Where the heavier nuclei go in HeH₄⁵⁺ as a piece of the triangular lattice

Sites 1–5 are fixed in the xy plane at (0,0), (0,2), (1,1), (3,1) and (5,1), with x in units of 0.45 and y in units of 0.45√3. Arrangement I has He on 1; II has He on 3; III has He on 4; IV has He on 5. The other sites hold protons. An electron in ℝ³ has H = −½Δ − Σ Zᵢ/rᵢ in atomic units, Zᵢ being the 5 charges and rᵢ its distances to them. How do I, II, III and IV rank by the ground energy E, and by E + U with the nuclear repulsion U?

Bounds are rounded outwards (lower ones down, upper ones up). Differences and the percentage come from the printed bounds.

First, each one's point group, its repulsion, and the upper bound from an atomic orbital exp(−Zᵢrᵢ) on the best site:
I (Cs): U = 5/0.9 + 5/√2.43 + 1/1.8 + 3/√5.67 is in [10.57849, 10.57850]. Site 1 feels the potential 1/0.9 + 2/1.56 + 1/2.38 ≈ 2.81, and gives E ≤ −4.71.
II (C₂v): U = 7/0.9 + 3/√2.43 + 2/1.8 + 2/√5.67 is in [11.65331, 11.65332]. Site 3 feels the potential 3/0.9 + 1/1.8 ≈ 3.89, and gives E ≤ −5.63.
III (C₂v): U = 6/0.9 + 5/√2.43 + 1/1.8 + 2/√5.67 is in [11.26964, 11.26965]. Site 4 feels the potential 2/0.9 + 2/1.56 ≈ 3.50, and gives E ≤ −5.32.
IV (C₂v): U = 5/0.9 + 3/√2.43 + 2/1.8 + 4/√5.67 is in [10.27100, 10.27101]. Site 5 feels the potential 1/0.9 + 1/1.8 + 2/2.38 ≈ 2.51, and gives E ≤ −4.41.

By Lieb's monotonicity theorem, E can't fall if none of the 10 distances shrinks. No matching of equal nuclei does that for any two of I, II, III and IV.

Write E = −k²/2. Relative to −½Δ + k²/2, each k/rᵢ has the eigenvalue 1/n on the nth shell of Sturmians (hydrogen orbitals with exponent k) about its site. Raising these to 1/(N+1) past shell N can only strengthen the attraction, and dropping them only weaken it, so finite matrices enclose E (Birman–Schwinger). The table has these enclosures, and how many of the 6 pairs they order.
N | I | II | III | IV | by E | by E+U | time
2 | [−5.97, −3.92] | [−6.36, −4.44] | [−6.18, −4.18] | [−5.89, −3.61] | 0 | 0 | 0.1 s
4 | [−5.29, −4.95] | [−5.86, −5.54] | [−5.62, −5.34] | [−5.02, −4.66] | 4 | 4 | 0.1 s
6 | [−5.213, −5.120] | [−5.801, −5.715] | [−5.559, −5.479] | [−4.93, −4.82] | 6 | 5 | 0.2 s
8 | [−5.196, −5.153] | [−5.786, −5.748] | [−5.544, −5.507] | [−4.904, −4.858] | 6 | 5 | 0.5 s
11 | [−5.187, −5.168] | [−5.778, −5.762] | [−5.537, −5.520] | [−4.894, −4.874] | 6 | 5 | 2.4 s

N = 11 leaves open I/IV in E + U. The ground state is invariant under its point group, and the same shells give a floor ρ under the second invariant level. So an invariant Gaussian trial function with variance σ² has Temple's E ≥ ⟨H⟩ − σ²/(ρ − ⟨H⟩).
I: 410 functions (21 s) give E ≤ ⟨H⟩ ≤ −5.179838 and σ² ≤ 0.000152; with ρ = −3.83, E(I) ≥ −5.179838 − 0.000152/1.349838 ≥ −5.17996.
IV: 262 functions (12 s) give E ≤ ⟨H⟩ ≤ −4.886404 and σ² ≤ 0.000151; with ρ = −4.06, E(IV) ≥ −4.886404 − 0.000151/0.826404 ≥ −4.88659.

With the best bounds above, the differences in E are III − II in [0.225, 0.258], I − III in [0.340, 0.358] and IV − I in [0.29324, 0.29356]. So II < III < I < IV. The widest enclosure is 1.9% of the least difference between II and IV, 0.87541. The differences in E + U are I − IV in [0.01392, 0.01426], III − I in [0.333, 0.352] and II − III in [0.125, 0.159]. So IV < I < III < II.